# Completing a square for each off-diagonal term: one C–H σ bond and one lone pair of the cation N#C[CH+]O

The cation C₂H₂NO⁺ (SMILES N#C[CH+]O, with its heavy atoms numbered from the left). Bond lengths in Å: C3–H5 1.10. We keep 4 electrons in 3 atom-centred combinations of RHF/6-31G orbitals, and freeze the other 24. They are 1 = sp(C3→H5), 2 = s(H5), 3 = sp(O).

H = Σ h_pq E_pq + ½ Σ (pq|rs) (E_pq E_rs − δ_qr E_ps), where E_pq = a†_p↑ a_q↑ + a†_p↓ a_q↓. It is defined by these rounded integrals, in units of 10 millihartree, with h_pq = h_qp and (pq|rs) = (qp|rs) = (rs|pq). Any others are zero.
h11 = −213, h22 = −167, h33 = −254, h12 = −42, h13 = −6, h23 = 1
(11|11) = 83, (11|22) = 50, (11|33) = 34, (22|22) = 82, (22|33) = 25, (33|33) = 91
(12|12) = 1
(11|13) = −2, (22|12) = 3, (22|13) = −1, (22|23) = −1, (33|23) = 1

Proved bounds are rounded outwards, the gaps between them come from the printed numbers, and a number after “at most” is rounded up. Means, estimates and other approximate numbers below are rounded one at a time, so a list of them can miss its exact total in the last digit, and one that shows as zero may just be small. The bounds and gains that are used to compare choices come from unrounded coefficients, so a proof with rounded ones can differ from them. Choices that are combined are tuned again together, so their gains do not simply add.

The aim is to bound the lowest energy E with two up and two down electrons from below, by using the Cauchy–Schwarz inequality to trade every term that moves electrons for terms that only count them.

## A trial state

H is small enough to diagonalize numerically, so we use the ground state and its energy to choose a short trial state, allowing up to nine configurations and 30 determinants in all. For an upper bound, mix these configurations, where |↑↓2⟩ means a†_1↑ a†_2↓ a†_3↑ a†_3↓ acting on the vacuum, and so on:
φ1 = |↑↓2⟩ − |↓↑2⟩
φ2 = |202⟩
φ3 = |022⟩
φ4 = |2↑↓⟩ − |2↓↑⟩
φ5 = |↑2↓⟩ − |↓2↑⟩
The determinant |↑↓2⟩ has the energy −213 − 167 − 2·254 + 91 + 50 + 2·34 + 2·25 = −629. By the Slater–Condon rules, the lower triangle of ⟨φi|H + 629|φj⟩ is
φ1: 2
φ2: −84, 5
φ3: −78, 1, 60
φ4: 18, 4, 0, 114
φ5: −2, 0, −16, 78, 186
Take ψ = 45 φ1 + 50 φ2 + 27 φ3 − 5 φ4 + 3 φ5. Then ⟨ψ|H + 629|ψ⟩ = −515598 and ⟨ψ|ψ⟩ = 7347, so E ≤ −629 − 515598/7347 ≤ −699.17.

## The terms to pay for

Write a1 = a_1↑ and b1 = a_1↓, x1 = a1†a1 and y1 = b1†b1 for their occupations, x1′ = 1 − x1, and so on. Let D be the part of H that is diagonal in these occupations. The ground state can be taken even or odd under reversing all spins. Then a term and its mirror image have the same mean, so we add their coefficients, and we average over each determinant and its mirror image. Measured from −629, D has the values
|↑↓2⟩ 0, |202⟩ 5, |2↑↓⟩ 57, |022⟩ 60, |↑2↓⟩ 93, |220⟩ 232

The amplitude of a single hop can depend on the other occupations. Wherever the hop can act, we can rewrite it by using x + x′ = 1 and the fixed numbers of electrons: the x′ add up to 1 and the y′ add up to 1. We choose the form whose pieces will be cheapest, which usually means factors that are rarely 1 in ψ:
a2†a1: −84 + 6 y2 becomes −78 y1′ − 84 y2′ − 78 y3′
a3†a1: −12 − 4 y1 − 2 x2 − 2 y2 becomes −16 y1′ − 18 y2′ − 20 y3′
a3†a2: 2 − 2 y2 + 2 y3 becomes 2 y1′ + 4 y2′

The rest of H is then Σ t (X + X†), with these terms.

| term | X | t | 2t ⟨X⟩ in ψ |
| --- | --- | --- | --- |
| 1 | a1†b2†b1a2 | 1 | 0.55 |
| 2 | a2†b2†b1a1 | 1 | 0.37 |
| 3 | y1′a2†a1 | −78 | −25.80 |
| 4 | y2′a2†a1 | −84 | −51.45 |
| 5 | y3′a2†a1 | −78 | −0.32 |
| 6 | y1′a3†a1 | −16 | −0.35 |
| 7 | y2′a3†a1 | −18 | −1.10 |
| 8 | y3′a3†a1 | −20 | 0.00 |
| 9 | y1′a3†a2 | 2 | −0.07 |
| 10 | y2′a3†a2 | 4 | −0.27 |

## Choosing how to factor each term

If X = ±A†B, and α and β are positive with αβ ≥ t², then
α A†A + β B†B + t (X + X†) = (αA ± tB)†(αA ± tB)/α + (β − t²/α) B†B ≥ 0.
So the term can be traded for −α A†A − β B†B, which is diagonal. In a state where these two have the means p and q, the best ratio is α/β = q/p, and the trade costs 2|t| √(pq). We want the factoring with the smallest pq, among those with at most two fermion operators in each factor. To estimate p and q, use ψ, adding 0.001 to the probability of every determinant, without normalizing again, so that none is free.

Term 1, a1†b2†b1a2:
(b2a1)†(b1a2): ⟨x1y2⟩ ≈ 0.284 and ⟨x2y1⟩ ≈ 0.284, which costs about 0.57
−(b1†a1)†(b2†a2): ⟨x1y1′⟩ ≈ 0.279 and ⟨x2y2′⟩ ≈ 0.281, which costs about 0.56
(a2†a1)†(b2†b1): ⟨x1x2′⟩ ≈ 0.622 and ⟨y1y2′⟩ ≈ 0.622, which costs about 1.24
(b1†b2)†(a1†a2): ⟨y1′y2⟩ ≈ 0.379 and ⟨x1′x2⟩ ≈ 0.379, which costs about 0.76
−(a2†b2)†(a1†b1): ⟨x2′y2⟩ ≈ 0.281 and ⟨x1′y1⟩ ≈ 0.279, which costs about 0.56
(a2†b1†)†(a1†b2†): ⟨x2′y1′⟩ ≈ 0.277 and ⟨x1′y2′⟩ ≈ 0.277, which costs about 0.55
Take (a2†b1†)†(a1†b2†).

Term 3, y1′a2†a1:
(b1†a2)†(b1†a1): ⟨x2y1′⟩ ≈ 0.10245 and ⟨x1y1′⟩ ≈ 0.27885, which costs about 26.37
−(a1†b1†)†(a2†b1†): ⟨x1′y1′⟩ ≈ 0.1002 and ⟨x2′y1′⟩ ≈ 0.2766, which costs about 25.97
(y1′)†(a2†a1): ⟨y1′⟩ ≈ 0.3791 and ⟨x1x2′⟩ ≈ 0.6223, which costs about 75.77
(a1†a2)†(y1′): ⟨x1′x2⟩ ≈ 0.3791 and ⟨y1′⟩ ≈ 0.3791, which costs about 59.14
Take −(a1†b1†)†(a2†b1†).

Term 4, y2′a2†a1:
(b2†a2)†(b2†a1): ⟨x2y2′⟩ ≈ 0.2810 and ⟨x1y2′⟩ ≈ 0.3457, which costs about 52.36
−(a1†b2†)†(a2†b2†): ⟨x1′y2′⟩ ≈ 0.2766 and ⟨x2′y2′⟩ ≈ 0.3413, which costs about 51.62
(y2′)†(a2†a1): ⟨y2′⟩ ≈ 0.6223 and ⟨x1x2′⟩ ≈ 0.6223, which costs about 104.55
(a1†a2)†(y2′): ⟨x1′x2⟩ ≈ 0.3791 and ⟨y2′⟩ ≈ 0.6223, which costs about 81.60
Take −(a1†b2†)†(a2†b2†).

Term 5, y3′a2†a1:
(b3†a2)†(b3†a1): ⟨x2y3′⟩ ≈ 0.0032 and ⟨x1y3′⟩ ≈ 0.0054, which costs about 0.65
−(a1†b3†)†(a2†b3†): ⟨x1′y3′⟩ ≈ 0.0022 and ⟨x2′y3′⟩ ≈ 0.0044, which costs about 0.49
(y3′)†(a2†a1): ⟨y3′⟩ ≈ 0.00763 and ⟨x1x2′⟩ ≈ 0.62230, which costs about 10.75
(a1†a2)†(y3′): ⟨x1′x2⟩ ≈ 0.37907 and ⟨y3′⟩ ≈ 0.00763, which costs about 8.39
Take −(a1†b3†)†(a2†b3†).

Term 6, y1′a3†a1:
(b1†a3)†(b1†a1): ⟨x3y1′⟩ ≈ 0.3768 and ⟨x1y1′⟩ ≈ 0.2788, which costs about 10.37
−(a1†b1†)†(a3†b1†): ⟨x1′y1′⟩ ≈ 0.1002 and ⟨x3′y1′⟩ ≈ 0.0022, which costs about 0.48
(y1′)†(a3†a1): ⟨y1′⟩ ≈ 0.3791 and ⟨x1x3′⟩ ≈ 0.0076, which costs about 1.72
(a1†a3)†(y1′): ⟨x1′x3⟩ ≈ 0.379 and ⟨y1′⟩ ≈ 0.379, which costs about 12.13
Take −(a1†b1†)†(a3†b1†).

## Balancing the squares

Factor the other terms by the same rule. The bound will be the lowest value of what is left of D, so no determinant may be lowered too far. Each proof is tuned with a small margin for rounding and a slight preference for small α and β, which can lower its bound a little. With the ratios that suit ψ, |022⟩ would be left at about −73.8. Shifting the ratios numerically, to make the lowest value as high as possible, gives these.

| term | t | X | α A†A | β B†B | slack in ψ |
| --- | --- | --- | --- | --- | --- |
| 1 | 1 | (a2†b1†)†(a1†b2†) | x2′y1′ | x1′y2′ | 1.10 |
| 2 | 1 | (a1†b1†)†(a2†b2†) | 1.8 x1′y1′ | 0.56 x2′y2′ | 0.74 |
| 3 | −78 | −(a1†b1†)†(a2†b1†) | 128 x1′y1′ | 47.54 x2′y1′ | 0.01 |
| 4 | −84 | −(a1†b2†)†(a2†b2†) | 92.7 x1′y2′ | 76.12 x2′y2′ | 0.00 |
| 5 | −78 | −(a1†b3†)†(a2†b3†) | 133 x1′y3′ | 45.75 x2′y3′ | 0.00 |
| 6 | −16 | −(a1†b1†)†(a3†b1†) | 1.64 x1′y1′ | 157 x3′y1′ | 0.00 |
| 7 | −18 | −(a1†b2†)†(a3†b2†) | 1.91 x1′y2′ | 170 x3′y2′ | 0.00 |
| 8 | −20 | −(a1†b3†)†(a3†b3†) | 6.17 x1′y3′ | 64.9 x3′y3′ | 0.01 |
| 9 | 2 | −(a2†b1†)†(a3†b1†) | 0.13 x2′y1′ | 32 x3′y1′ | 0.00 |
| 10 | 4 | −(a2†b2†)†(a3†b2†) | 0.4 x2′y2′ | 41 x3′y2′ | 0.00 |

What is left of D is
|↑↓2⟩ −72.14, |202⟩ −72.08, |2↑↓⟩ −71.375, |022⟩ −71.44, |↑2↓⟩ −71.085, |220⟩ 167.1
Its lowest value gives E ≥ −629 − 72.14 = −701.14. That is at most 1.97 below the upper bound. The slacks in the table account for 1.86, and determinants that are left above the lowest for 0.10. Rounding accounts for the remaining 0.01.

## Looking for better squares

No ratios can do much better with these squares, because they can't rule out a mixture of determinants with about these probabilities, each including its mirror image, in which the terms lower the energy by as much as the squares allow:
|↑↓2⟩ 0.553, |202⟩ 0.337, |2↑↓⟩ 0.0061, |022⟩ 0.102, |↑2↓⟩ 0.0020, |220⟩ 0.0000044
These are rounded, and any under 0.000001 are left out, so they may not add up to exactly 1.

A new square can help only if it rules that mixture out.
- Another factoring can help only if its pq is smaller for the mixture.
- Putting 1 = a†a + aa† between A† and B, for any spin orbital, gives factors with one more fermion operator, which lower fewer determinants.
- A square of two products lets its term lower the energy, whatever its sign in ψ. If the term doesn't really lower the energy, add a third product that cancels the other two on ψ. Its cross terms change other terms' coefficients.

For each term, we scan all the other factorings, and all the ways to insert 1 just once in its present factoring, to find which cost least for the mixture. We also scan the terms' factors for a third product that cancels well. The candidates are the most promising few of each kind, judged by their costs and by the terms' signs in ψ.

With the best unrounded ratios, the squares so far give about −701.02. Here are the candidates that the scan picks, with costs from the unrounded probabilities, and each with the rise from that when all the ratios are balanced again (computed, not proved).
1. Square a2†b1† + a1†b2† + 1.8 a2†b2† for term 1. That term's full cost for the mixture is 0.55, and it contributes 0.55 in ψ. Rise: 1.10.
2. Factor some of term 2 as −(b1†a2)†(b2†a1). Its cost for the mixture goes from 0.37 to 0.37. Rise: 0.00.
3. Square a1†b1† + a2†b1† − 0.4 a1†b2† for term 3. That term's full cost for the mixture is 26.17, and it contributes −25.80 in ψ. Rise: 0.00.
4. Square a1†b2† + a2†b2† − 0.19 a1†b1† for term 4. That term's full cost for the mixture is 51.29, and it contributes −51.45 in ψ. Rise: 0.00.
5. Factor some of term 5 as (b3†a2)†(b3†a1). Its cost for the mixture goes from 0.27 to 0.28. Rise: 0.00.
We add them in turn, largest rise first, and keep up to four that each gain more than 0.03 plus 6% of the gap to the upper bound, both alone and on top of those already kept. If together they close less than 15% of that gap, we keep none.
Take candidate 1, for a bound of about −699.92.

What can't be ruled out now is a mixture of determinants with about these probabilities, each including its mirror image, in which the terms lower the energy by as much as the squares allow:
|↑↓2⟩ 0.546, |202⟩ 0.343, |2↑↓⟩ 0.0062, |022⟩ 0.102, |↑2↓⟩ 0.0021, |220⟩ 0.0000045
These are rounded, and any under 0.000001 are left out, so they may not add up to exactly 1.

With the best unrounded ratios, the squares so far give about −699.92. Here are the candidates that the scan picks, with costs from the unrounded probabilities, and each with the rise from that when all the ratios are balanced again (computed, not proved).
1. Factor some of term 2 as −(b1†a2)†(b2†a1). Its cost for the mixture goes from 0.37 to 0.38. Rise: 0.00.
2. Square a1†b1† + a2†b2† + 1.7 a1†b2† for term 2. That term's full cost for the mixture is 0.37, and it contributes 0.37 in ψ. Rise: 0.74.
3. Square a1†b1† + a2†b1† − 0.4 a1†b2† for term 3. That term's full cost for the mixture is 26.08, and it contributes −25.80 in ψ. Rise: 0.00.
4. Square a1†b2† + a2†b2† − 0.19 a1†b1† for term 4. That term's full cost for the mixture is 51.43, and it contributes −51.45 in ψ. Rise: 0.00.
5. Factor some of term 5 as (b3†a2)†(b3†a1). Its cost for the mixture goes from 0.28 to 0.28. Rise: 0.00.
Take candidate 2, for a bound of about −699.18.

We allow only two rounds, so we stop here.

## The improved proof

With |A|² = A†A, subtract
6.5|a2†b1† + a1†b2† + 1.8 a2†b2†|², which takes 6.5 x2′y1′ + 6.5 x1′y2′ + 21.06 x2′y2′ from D
24.8|a1†b1† + a2†b2† + 1.7 a1†b2†|², which takes 24.8 x1′y1′ + 24.8 x2′y2′ + 71.672 x1′y2′ from D
That leaves t = −5.5 for term 1, t = −23.8 for term 2, t = −35.84 for term 3 and t = −18.44 for term 4.

| term | t | X | α A†A | β B†B | slack in ψ |
| --- | --- | --- | --- | --- | --- |
| 1 | −5.5 | (a2†b1†)†(a1†b2†) | 5.5 x2′y1′ | 5.5 x1′y2′ | 0.00 |
| 2 | −23.8 | (a1†b1†)†(a2†b2†) | 44.5 x1′y1′ | 12.73 x2′y2′ | 0.00 |
| 3 | −35.84 | −(a1†b1†)†(a2†b1†) | 59 x1′y1′ | 21.78 x2′y1′ | 0.00 |
| 4 | −18.44 | −(a1†b2†)†(a2†b2†) | 20.9 x1′y2′ | 16.27 x2′y2′ | 0.00 |
| 5 | −78 | −(a1†b3†)†(a2†b3†) | 133 x1′y3′ | 45.75 x2′y3′ | 0.00 |
| 6 | −16 | −(a1†b1†)†(a3†b1†) | 1.67 x1′y1′ | 154 x3′y1′ | 0.00 |
| 7 | −18 | −(a1†b2†)†(a3†b2†) | 1.96 x1′y2′ | 166 x3′y2′ | 0.00 |
| 8 | −20 | −(a1†b3†)†(a3†b3†) | 6.1 x1′y3′ | 65.6 x3′y3′ | 0.01 |
| 9 | 2 | −(a2†b1†)†(a3†b1†) | 0.13 x2′y1′ | 31 x3′y1′ | 0.00 |
| 10 | 4 | −(a2†b2†)†(a3†b2†) | 0.39 x2′y2′ | 42 x3′y2′ | 0.00 |

What is left of D is
|↑↓2⟩ −70.221, |202⟩ −70.25, |2↑↓⟩ −69.875, |022⟩ −69.97, |↑2↓⟩ −69.05, |220⟩ 166.4
Its lowest value gives E ≥ −629 − 70.25 = −699.25. That is at most 0.08 below the upper bound. The slacks in the table account for 0.01, the squares of three products for 0.00, and determinants that are left above the lowest for 0.05. Rounding accounts for the remaining 0.02.

## Result

So −699.25 ≤ E ≤ −699.17 is proved for this Hamiltonian. The window is 0.08 wide (about 0.80 millihartree), against the 70.17 by which the upper bound lies below the lowest determinant. Diagonalizing in floating point gives E ≈ −699.18, which isn't part of the proof.